The transverse-field Ising model on a polyhedron of 20 triangles and 2 quadrilaterals, at Γ = 0.5

With Pauli matrices on 14 sites, H = C − Γ Σ Xᵢ and C = Σ J ZᵢZⱼ over 34 bonds:
J = 1 on the path 1–2–…–14, 1–3, 1–6, 1–7, 2–4, 2–5, 2–6, 3–7, 3–9, 4–10, 4–11, 5–11, 5–14, 6–8, 7–9, 8–13, 8–14, 9–13, 10–12, 10–13, 11–14, 12–14
Bound the lowest energy E₀.

Bounds are rounded outwards (lower ones down, upper ones up), and the values g(b) are rounded down before they are summed. Errors come from the printed bounds.

C is least, −14, in 10 configurations, such as {1,3,5,8,10,12} down, which frustrates 1–3, 2–4, 2–6, 4–11, 6–7, 7–9, 9–13, 10–12, 11–14, 13–14. So −14 − 14×0.5 = −21 ≤ E₀ ≤ −14. Give each site half of its bonds' energy, of size at most ½Σ|J|. Xᵢ anticommutes with that, so E₀ ≥ −2×√(0.5² + 2²) − 12×√(0.5² + 2.5²) ≥ −34.718. That ignores frustration. Sharing out only 0.1C, and bounding the rest by C's minimum, E₀ ≥ −0.9×14 − 2×√(0.5² + 0.2²) − 12×√(0.5² + 0.25²) ≥ −20.386.

No off-diagonal element is positive, so E₀ ≥ min Hψ/ψ over configurations, for any ψ > 0 (Barta). Take ψ = r^(C/2) with r = 0.665. If flipping site i raises C by 2bᵢ, then Hψ/ψ = Σ g(bᵢ) with g(b) = −b/2 − 0.5×0.665ᵇ, which is at least −2.566 at b = 5, −2.098 at 4, −1.648 at 3, −1.222 at 2, −0.833 at 1, −0.5 at 0, −0.252 at −1, −0.131 at −2, −0.201 at −3, −0.557 at −4, −1.345 at −5. The worst configuration at 7 of the 21 values of C:
C | configurations | down spins of the worst | Hψ/ψ
−14 | 10 | {1,3,5,8,10,12} | 2g(5) + 2g(3) + 2g(2) + 8g(1) ≥ −17.536
−12 | 112 | {1,3,5,8,10,11} | g(5) + 4g(3) + g(2) + 6g(1) + g(0) + g(−1) ≥ −16.13
−10 | 488 | {1,3,5,8,10} | 3g(5) + g(3) + g(2) + 5g(1) + 3g(−1) + g(−2) ≥ −15.62
0 | 2256 | {1,3,5,8} | 2g(5) + g(3) + g(2) + 3g(1) + 3g(−1) + 2g(−3) + g(−4) + g(−5) ≥ −13.561
6 | 1048 | {2,3,5,7} | 2g(3) + g(2) + 4g(1) + g(−1) + 3g(−3) + g(−4) + 2g(−5) ≥ −11.952
14 | 200 | {3,6} | 2g(5) + g(0) + 2g(−1) + 4g(−3) + g(−4) + 4g(−5) ≥ −12.877
34 | 2 | {} | 2g(−4) + 12g(−5) ≥ −17.254
The other 14 values of C give at least −14.641, so Barta's bound is E₀ ≥ −17.536.

The eigenvector certifies −15.38615 ≤ E₀ ≤ −15.38614. It has mean X ≈ 0.41, and weight ≈ 0.52 on the 10 minima of C. Optimized Barta and Rayleigh bounds, with sizes counted after symmetry, and errors from that upper end relative to the 1.38614 that it gains below −14:
  log ψ ∝ C (1 parameter): −17.521 (154%) and −14.834 (40%)
  a weight per bond (6 parameters): −16.557 (84%) and −15.198 (14%)
  + ZᵢZⱼ at distance 2 (15 parameters, 0.2 s): −15.810 (31%) and −15.339 (3.4%)
  + all ZᵢZⱼ (21 parameters, 0.1 s): −15.751 (26%) and −15.348 (2.8%)
  + any function of each bᵢ (32 parameters, 0.6 s): −15.502 (8.4%) and −15.363 (1.7%)
Minimizing ⟨H⟩ subject only to ⟨O†O⟩ ≥ 0 needs no enumeration. It gives −17.207 (131%; 67 moments) with O spanned by 1 and single Paulis, −16.569 (85%; 188 moments, 0.1 s) with bond ZZ too and −15.559 (12%; 1557 moments, 5 s) with all bond strings.

The two simple lower bounds at other fields, each retuned, with wC shared out among the sites and the rest bounded by C's minimum:
Γ | w | anticommutation ≥ | r | Barta ≥ | E₀ ≤
0.25 | 0.05 | −17.20 | 0.582 | −15.47 | −14.33
1 | 0.2 | −26.78 | 0.7512 | −22.47 | −19.42
3 | 0.55 | −52.30 | 0.8745 | −46.66 | −44.28
10 | 1 | −144.09 | 0.9543 | −141.77 | −140.78